Classical Heisenberg spins on the ABC-stacked kagome lattice, with J₁, J₂, J₃′ and J₄

The infinite ABC-stacked kagome lattice has sites (3,0,0), (1,1,0), (0,1,1), repeated with periods (2,0,1), (0,2,−1) and (−2,2,1), with metric R² = x² + xy + y² + 4z². Each site has a classical unit vector S in three dimensions, and H = Σ J Sᵢ·Sⱼ, counting each pair once, with couplings labelled by symmetry class.

class | R² | example | pairs per site
1 | 3 | (3,0,0) to (1,1,0) | 2
2 | 5 | (1,1,0) to (0,1,1) | 2
3′ | 8 | (0,3,0) to (0,1,1) | 1
4 | 9 | (3,0,0) to (0,3,0) | 2

Bound the ground-state energy per site, E₀, for (J₁, J₂, J₃′, J₄) = (6, 2, −1, −1), (−20, 15, −6, −3), (5, 1, 1, 2) and (5, 2, 1, −1).

Decimal bounds are rounded outwards (lower ones down, upper ones up). Gaps come from the printed bounds.

The Luttinger–Tisza method relaxes |S| = 1 on every site to ⟨|S|²⟩ = 1 on average. The energy is then a quadratic form in Fourier modes, so E₀ ≥ min λ(k), where λ is the lowest eigenvalue of Λ = ½ Σ J e^(ik·r), summed over the separations r from one sublattice to another. Here k·r = ux + vy + wz, and the sublattices are those of (1,1,0), (0,1,1) and (3,0,0). The nonzero upper entries are
Λ₁₁ = J₃′ cos(2u−2v−w)
Λ₁₂ = J₁ cos(u−2v) + J₂ cos(u−w) + J₄ cos 3u
Λ₁₃ = J₁ cos(2u−v) + J₂ cos(v+w) + J₄ cos 3v
Λ₂₂ = J₃′ cos(2v−w)
Λ₂₃ = J₁ cos(u+v) + J₂ cos(u−v+w) + J₄ cos(3u−3v)
Λ₃₃ = J₃′ cos(2u+w)

Symmetric points of the zone, with some exact eigenvalues, are:
k₁ = (0°, 0°, 0°): J₃′ − J₁ − J₂ − J₄ (×2), 2J₁ + 2J₂ + J₃′ + 2J₄
k₂ = (−30°, 30°, 60°): −J₃′, J₃′ + J₄ − J₁ − J₂, J₁ + J₂ + J₃′ − J₄
k₃ = (30°, −30°, 120°): J₁ − J₂ − J₃′ − J₄, J₂ + J₄ − J₁ − J₃′, J₃′
k₄ = (0°, 0°, 180°): J₂ − J₁ − J₃′ − J₄ (×2), 2J₁ − 2J₂ − J₃′ + 2J₄

For (6, 2, −1, −1), in terms of each class's mean C = ⟨Sᵢ·Sⱼ⟩, the energy per site is E = 12C₁ + 4C₂ − C₃′ − 2C₄ ≥ −19. A squared sum of the spins a, b, c, … of a cluster is never negative, and averaging it over the cluster's symmetry images constrains these means. Brackets give the classes of its pairs. Elaborate squares can do better than simple ones, but are listed only where they match the best bound from λ.
On the equilateral triangle a (2,−1,0), b (3,0,0), c (1,1,0) [all pairs in class 1], ⟨|a + b + c|²⟩ = 3 + 6C₁, so L₁ = 1 + 2C₁ ≥ 0.
On the 5-site cluster a (3,0,0), b (1,1,0), c (1,−1,1), d (0,1,1), e (1,2,1) [ab, cd, de in class 1; bd, be in 2; ae, bc in a further class 3, with R² = 8; ce in 4; ac, ad in a further class 5, with R² = 11], L₂ = ⟨|a + 2b − c + d + 2e|²⟩ = 11 + 6C₁ + 12C₂ − 4C₄ ≥ 0.
On the octahedron a (1,1,0), b (−1,2,0), c (0,3,0), d (0,1,1), e (1,2,1), f (−1,3,1) [ab, ac, bc, de, df, ef in 1; ad, ae, bd, bf, ce, cf in 2; af, be, cd in 3′], ⟨|d + e + f − a − b − c|²⟩ = 6 + 12C₁ − 12C₂ − 6C₃′, so L₃ = 1 + 2C₁ − 2C₂ − C₃′ ≥ 0. So E + 10 = (7/2)L₁ + (1/2)L₂ + L₃ ≥ 0.
In floating point, λ = −8, −10, −4, −2 at the symmetric points. The least found is −10, at k₂.
Coplanar spins at azimuth k·r + φ on the site at r (one φ for each sublattice), with k = (−8.9°, 60°, 120°), φ = (0°, 0°, 180°), all at polar angle 90° (as whenever none is given), have C = (−0.489084, −0.085309, 0.192450, 0.928914) and E ≤ −8.2605. Coplanar spins with k = (−30°, 30°, 60°), φ = (0°, 180°, 0°) and polar angles (0°, 115.9°, 115.9°) have C = (−0.497337, −0.497337, 1, 0.042132) and E ≤ −9.0416. Noncoplanar spins, optimized in the 24-site cell with periods (4,0,2), (0,4,−2), (−4,4,2) (directions not listed), have C = (−1/2, −1/2, 1, 1/2) and E = −10. So E₀ = −10. Relative to the size of the upper bound, the gaps were 90% (bonds) and 0 (squares). The lower bound used only ⟨|S|²⟩ = 1, so it holds for every mode. The uniform mode has eigenvalue 13, so at magnetization M, E ≥ −10 + 23M², and a field h ≥ 46, which adds −hM, saturates the spins.

For (−20, 15, −6, −3), E = −40C₁ + 30C₂ − 6C₃′ − 6C₄ ≥ −82.
On (1,1,0), (0,3,0), (0,1,1) [ab in 1; ac in 2; bc in 3′], ⟨|2a − b + c|²⟩ = 6 − 4C₁ + 4C₂ − 2C₃′, so L₄ = 3 − 2C₁ + 2C₂ − C₃′ ≥ 0. So E + 70 = 6L₄ + 28(1 − C₁) + 18(1 + C₂) + 6(1 − C₄) ≥ 0.
Here λ = −22, −8, −26, −70 at the symmetric points. The least found is −70, at k₄.
Collinear spins with k = (0°, 0°, 180°), φ = (0°, 0°, 0°) have C = (1, −1, −1, 1) and E = −70. So E₀ = −70. The gaps were 17% (bonds) and 0 (squares).

For (5, 1, 1, 2), E = 10C₁ + 2C₂ + C₃′ + 4C₄ ≥ −17.
On (1,−2,0), (−2,1,0), (1,1,0) [all pairs in class 4], ⟨|a + b + c|²⟩ = 3 + 6C₄, so L₅ = 1 + 2C₄ ≥ 0.
On the sites of L₃, ⟨|a + b + c + d + e + f|²⟩ = 6 + 12C₁ + 12C₂ + 6C₃′, so L₆ = 1 + 2C₁ + 2C₂ + C₃′ ≥ 0. So E + 7 = 4L₁ + 2L₅ + L₆ ≥ 0.
Here λ = −7, −3, −3, −7 at the symmetric points. The least found is −7, at k₁ and k₄.
Coplanar spins with k = (0°, 0°, 0°), φ = (0°, −120°, 120°) have C = (−1/2, −1/2, 1, −1/2) and E = −7. So E₀ = −7. The gaps were 143% (bonds) and 0 (squares).

For (5, 2, 1, −1), E = 10C₁ + 4C₂ + C₃′ − 2C₄ ≥ −17. Better, E + 23/3 = (7/2)L₁ + (1/6)L₂ + L₆ + (4/3)(1 − C₄) ≥ 0.
Here λ = −5, −7, −5, −3 at the symmetric points. The least found is −7.2165, at k = (60°, 9.4°, 60°). A grid of N steps along each reciprocal period misses at most B(2π/N)²/8, where B sums bounds on Λ's second derivatives in those phases. With B = 15, the grids N = 8, 64, 8192 (refined only where needed, in interval arithmetic) have the least λ = −7.2108, −7.2154, −7.2165, and so prove E₀ ≥ −8.4, −7.234, −7.2166, in 2 s. The eigenvector there would need |S|² in about the ratio 1 : 1 : 0.39 on the sublattices.
Coplanar spins with k = (60°, 3.4°, 60°), φ = (0°, 180°, 0°) have C = (−0.49818, −0.03483, 0.06602, 0.98946) and E ≤ −7.0340. Noncoplanar spins, optimized in the 27-site cell with periods (6,0,0), (0,6,0), (2,2,3) (directions not listed), have C = (−0.49621, −0.05032, 0.09524, 0.99015) and E ≤ −7.0484. So −7.2166 ≤ E₀ ≤ −7.0484. The gaps were 141% (bonds), 8.8% (squares) and 2.4% (Luttinger–Tisza).